A bulk donor with Rashba coupling, in a Zeeman field

In effective atomic units, H = ½p² + 0.6(σ_xp_y − σ_yp_x) − 0.05σ_z − 1/r, with Pauli matrices σ. Enclose E, the second level with J_z = L_z + σ_z/2 = 1/2 and even parity in z, in the 3D continuum.

Bounds, including intermediate ones, are rounded outwards (lower ones down, upper ones up). Gaps and percentages come from the printed numbers.

Without the attraction, H₀ has the lowest band ½p² − √((0.6p_y)² + (0.6p_x)² + 0.05²). At its minimum the spin makes an angle with the field whose cosine is 5/36, and the energy is E₀ = −0.6²/2 − 0.05²/0.72 ≈ −0.18347.

Giving 0.225p² to the attraction puts its second level in this sector, n = 2, at −0.125/0.45. Then the band of H₀ − 0.225p² starts at −0.6²/1.1 − 0.55·0.05²/0.72 ≥ −0.3292. Together, E ≥ −0.6070.

To prove E ≥ ε, show that H − ε has at most one negative eigenvalue. For a share t of the kinetic energy, write H − ε = [t(p² + λ²)/2 − 1/r] + W. The bracket is diagonal in the Sturmians, which are Coulomb functions with the common exponent λ and ⟨1/r⟩ = 1. Its entries are tλn − 1, with n = radial nodes + ℓ + 1, so only the first few are negative. If W ≥ 0, then W ≥ WP(PWP)⁻¹PW for any projector P (Aronszajn), and with P on a few Sturmians that leaves a finite matrix.

Now P takes all Sturmians with n ≤ N. The upper bound is Rayleigh–Ritz's in the same shells, with its own λ, and both are checked in interval arithmetic.
N | functions | λ | t | lower | upper | gap/binding | seconds, given λ
2 | 3 | 0.95 | 0.41 | −0.50 | −0.17 | 1.8 | 0.009
3 | 6 | 0.9 | 0.35 | −0.421 | −0.317 | 0.57 | 0.009
5 | 15 | 0.9 | 0.287 | −0.3721 | −0.3601 | 0.066 | 0.01
7 | 28 | 0.9 | 0.279 | −0.36573 | −0.36484 | 0.0049 | 0.01
10 | 55 | 0.9 | 0.279 | −0.3652828 | −0.3652701 | 7.0e-5 | 0.02
14 | 105 | 0.9 | 0.27 | −0.365277365 | −0.365277332 | 1.8e-7 | 0.02
With E₀ = −1321/7200, the binding energy obeys 0.181805109 ≤ E₀ − E ≤ 0.181805143, and relative gaps use its lower end. The earlier lower bound falls short of the best upper one by 133% (shared kinetic energy).

Keeping only the lowest angular momenta, at N = 10 and the same λ, with t searched afresh:
max ℓ | its weight in ψ at N = 14 (uncertified) | lower | upper
0 | 0.5568 | −0.50 | −0.17
1 | 0.3341 | −0.413 | −0.337
2 | 0.0809 | −0.383 | −0.3567
3 | 0.0215 | −0.3692 | −0.3634
4 | 0.0052 | −0.36614 | −0.36477

The best Ritz function's moments (uncertified) are ⟨1/r⟩ ≈ 0.322, ⟨r⟩ ≈ 4.13, ⟨σ_xp_y − σ_yp_x⟩ ≈ −0.634 and ⟨σ_z⟩ ≈ 0.286.

Other levels, bounded the same way:
sector | level | lower | upper | level − E ≥ | ≤
J_z = −1/2, even in z | 1 | −0.77535 | −0.77534 | −0.41008 | −0.41006
J_z = 3/2, even in z | 1 | −0.45357 | −0.45354 | −0.08830 | −0.08826
J_z = −3/2, even in z | 1 | −0.44031 | −0.44027 | −0.07504 | −0.07499
J_z = 1/2, even in z | 1 | −0.82088 | −0.82087 | −0.45561 | −0.45559

Varying a factor on the coupling:
factor | E₀ | binding at least | at most
0.3 | −0.05 | 0.14206 | 0.14207
0.7 | −0.09529 | 0.17266 | 0.17267
1 | −0.1835 | 0.18180 | 0.18181
1.4 | −0.3546 | 0.19147 | 0.19148